7 repelling beads joined by 11 springs

Classical beads a to g move in a plane. Each of the springs ab, ag, bc, bd, be, bg, cd, de, df, dg, ef has the energy r²/2, and each of the 21 pairs of beads adds −ln r, r being their distance. Springs can cross. Enclose the lowest energy E₀.

Bounds are rounded outwards (lower ones down, upper ones up), the best c down, and energies in other dimensions up. Unless stated otherwise, gaps come from the printed bounds, and shares of the gap are rounded so that they add up.

For any w > 0, −ln r ≥ m(w) − wr²/2 with m = (1 + ln w)/2, and equality at w = 1/r². Giving each pair a weight w leaves Σ m(w) plus a quadratic form in the positions, with the matrix Ω = L − L(w), where L is the springs' graph Laplacian and L(w) that of the weights. So Ω ⪰ 0 proves E₀ ≥ Σ m(w).

Equal weights. The degrees are 2, 5, 2, 5, 3, 2, 3, and det(λ − L) = λ(λ³ − 11λ² + 34λ − 27)(λ³ − 11λ² + 36λ − 35). Its lowest nonzero root, 1.2266, must cover the eigenvalue 7w of L(w), so w = 0.1752 (rounded down) and E₀ ≥ −7.79.

Paths. There are 11, 9, 1 pairs at graph distances D = 1, 2, 3. Try w = c/D². By Cauchy–Schwarz a pair's r² is at most D times the sum of r² along a shortest path, so it loads each spring there by c/D, shared equally among such paths. The loads, divided by c, are
ab df: 1 + (5/2)/2 + (2/3)/3 = 2.4722
be dg: 1 + (5/2)/2 + (1/3)/3 = 2.3611
bc cd: 1 + 2/2 = 2
bd: 1 + 1/2 + (1/3)/3 = 1.6111
bg de: 1 + 1/2 = 1.5
ag ef: 1 + (1/2)/2 + (1/3)/3 = 1.3611
Loads up to 1 keep Ω ⪰ 0, so c ≈ 0.4045. The unrounded c gives m ≈ 0.0474, −0.6457, −1.0512 and E₀ ≥ −6.35. Testing Ω directly allows c = 0.4964, for −4.20.

Free weights. E is convex in the Gram matrix of the beads, so its minimum in 6 dimensions is easy to find, and its unrounded distances give the best w, here rounded down.
pairs | D | r | w | m | r in 2D
ab df | 1 | 1.673 | 0.357 | −0.0150 | 1.71
ag ef | 1 | 1.097 | 0.831 | 0.4074 | 1.05
bc cd | 1 | 1.388 | 0.519 | 0.1721 | 1.38
bd | 1 | 1.055 | 0.898 | 0.4462 | 1.00
be dg | 1 | 1.727 | 0.335 | −0.0468 | 1.78
bg de | 1 | 1.017 | 0.967 | 0.4832 | 0.94
ac cf | 2 | 2.741 | 0.133 | −0.5087 | 2.76
ad bf | 2 | 2.653 | 0.142 | −0.4760 | 2.70
ae fg | 2 | 3.240 | 0.0952 | −0.6759 | 3.32
ce cg | 2 | 2.184 | 0.209 | −0.2827 | 2.28
eg | 2 | 2.396 | 0.174 | −0.3743 | 2.29
af | 3 | 4.201 | 0.0566 | −0.9359 | 4.32
Ω has the diagonal 0.385, 1.782, 0.278, 1.782, 0.389, 0.385, 0.389, and exact elimination finds only the positive pivots 0.385, 0.709, 0.137, 0.02, 0.003, 0.001. So E₀ ≥ −2.749. Weights of 14 digits (<0.01 s) give −2.740, and with the best of 150 descents in 2D,
−2.740 ≤ E₀ ≤ −2.695.

Relative to the spring energy, which the virial theorem fixes at 10.5, the gap is 49% with equal weights, 35% with paths, 14% with the best c and 0.43% with free weights. The relaxed optimum spans 3 dimensions (numerically), with Σx² = 11.8, 2.61, 0.405 along its principal axes. The trial has Σx² = 12.5, 2.82. Of the gap, from unrounded values, 32.0% is the quadratic form Ω, and the tangents lose 68.0%, led by the rows of bg (26.5%), ag (9.7%) and ce (8.0%). The best energies found in 1D (−1.234) and in 3D (−2.739) obey the same bound.